Can H₆⁵⁺ as a piece of the face-centred cubic lattice hold together at any size?

Nuclei 1–6, each of charge 1, are fixed at (0,1,0), (0,1,2), (1,0,0), (1,1,1), (2,0,1) and (2,2,1), in units of a/√2. An electron in ℝ³, at distances r₁, …, r₆ from them, has H = −½Δ − 1/r₁ − … − 1/r₆ in atomic units. Does its ground energy E(a), plus the nuclear repulsion, ever fall below hydrogen's −0.5? If the charges are multiplied by t, below which t* does some size fall under the scaled atom's −0.5t²?

Bounds are rounded outwards (lower ones down, upper ones up), with coefficients of −1/a² rounded up and sizes after "up to" rounded down. The gap comes from the printed bounds.

The point group C₂ makes the sites within {1,5} and {2,6} equivalent. The repulsion is u/a with u = 7/1 + 2/1.41 + 6/1.73, which with exact distances is between 11.8 and 11.9. So H₆⁵⁺ can be bound only where B = a(−0.5 − E) exceeds u.

Large a. For any vector field F, ‖∇ψ + Fψ‖² ≥ 0 shows that E is above the least value of W = potential + ½div F − ½F². Take F radial, of size Z(1 − r²/(0.5a)²), within 0.5a of each nucleus Z, and zero elsewhere. There the other charges Z′, at distances xa, attract by at most Φ/a + Gr/a², with Φ = Σ Z′/x and G = Σ Z′/(x(x − 0.5)). So W ≥ −Z²/2 − Φ/a − Gr/a² + (Z²r²/2 − 2Zr)/(0.5a)². Minimizing over r leaves −Z²/2 − Φ/a − (2 + 0.25G/Z)²/(0.5a²). Outside, W is harmonic, and it jumps up on leaving a sphere, so it is no lower. With exact distances and Φ and G rounded up, E is above the least of these:
site 1: Φ = 2/1 + 1/1.41 + 2/1.73 ≈ 3.87 and G = 2/(1×0.5) + 1/(1.41×0.914) + 2/(1.73×1.23) ≈ 5.72, giving −0.5 − 3.87/a − 23.6/a²;
site 2: Φ = 1/1 + 1/1.41 + 3/1.73 ≈ 3.44 and G = 1/(1×0.5) + 1/(1.41×0.914) + 3/(1.73×1.23) ≈ 4.18, giving −0.5 − 3.44/a − 18.6/a²;
site 3: Φ = 3/1 + 2/1.73 ≈ 4.16 and G = 3/(1×0.5) + 2/(1.73×1.23) ≈ 6.94, giving −0.5 − 4.16/a − 28/a²;
site 4: Φ = 5/1 ≈ 5 and G = 5/(1×0.5) ≈ 10, giving −0.5 − 5/a − 40.5/a².

Small a. E rises with a (Lieb–Simon) from the united atom's −18, so B ≤ u up to a = 11.8/17.5 ≥ 0.67. Birman–Schwinger floors carry that on. They keep 4 shells of Sturmians a site, and overstate the attraction by giving all later shells the next one's strength, 1/5:
E(0.67) ≥ −6.66 covers a ≤ 11.8/6.16, so up to 1.9.
E(1.9) ≥ −3.19 covers a ≤ 11.8/2.69, so up to 4.3.
E(4.3) ≥ −2.04 covers a ≤ 11.8/1.54, so up to 7.6.
From 7.6 on, the large-a formula gives B ≤ 10.4 ≤ 11.8. So no size of this H₆⁵⁺ is bound. With 1, 2 and 3 shells the steps only get to 2, 3.8 and 5.7. It takes 3 steps with 4 shells (0.1 s) and 3 steps with 6 shells (0.3 s).

Charges times t, at size a/t, have t² times the energy and t³ times the repulsion, so t* = sup B/u. (Below it the cluster beats one atom and bare nuclei, though it may still break up in other ways.) The floors below use 9 shells, or where starred Neumann bracketing with a sphere around each nucleus. Between rows E rises, and a²E lies above its chord, being a minimum of functions linear in a. That gives a ceiling on B throughout the stretch from the row before. The last column, from Gaussians, is uncertified.
a | E ≥ | B ≤ | B ≤, throughout | B ≈
0.5 | −7.954 | 3.73 | 3.98 | 3.73
1 | −5.065 | 4.57 | 4.57 | 4.56
1.5 | −3.768 | 4.91 | 4.91 | 4.90
2 | −3.026 | 5.06 | 5.06 | 5.04
2.5 | −2.547 | 5.12 | 5.12 | 5.10
3 | −2.212 | 5.14 | 5.15 | 5.11
4 | −1.784 | 5.14 | 5.18 | 5.08
5 | −1.532 | 5.16 | 5.18 | 5.04
6 | −1.377 | 5.27 | 5.27 | 5.02
8 | −1.212 | 5.70 | 5.70 | 5.01
10 | −1.147 | 6.47 | 6.47 | 5.00
12 | −1.128 | 7.54 | 7.54 | 5.00
15 | −0.9846* | 7.27 | 7.54 | 5.00
20 | −0.8404* | 6.81 | 7.29 | 5.00
Beyond 20, the large-a formula gives B ≤ 7.03. At a = 2.5 a Sturmian trial function has E ≤ −2.532, so B reaches 5.08. The ceiling 7.54 comes from 12 ≤ a ≤ 15, where B is really about 5.00, so most of the slack there is in the floors. So 5.08/11.9 ≤ t* ≤ 7.54/11.8, or t* is in [0.426, 0.639], a gap of 50% of the lower end.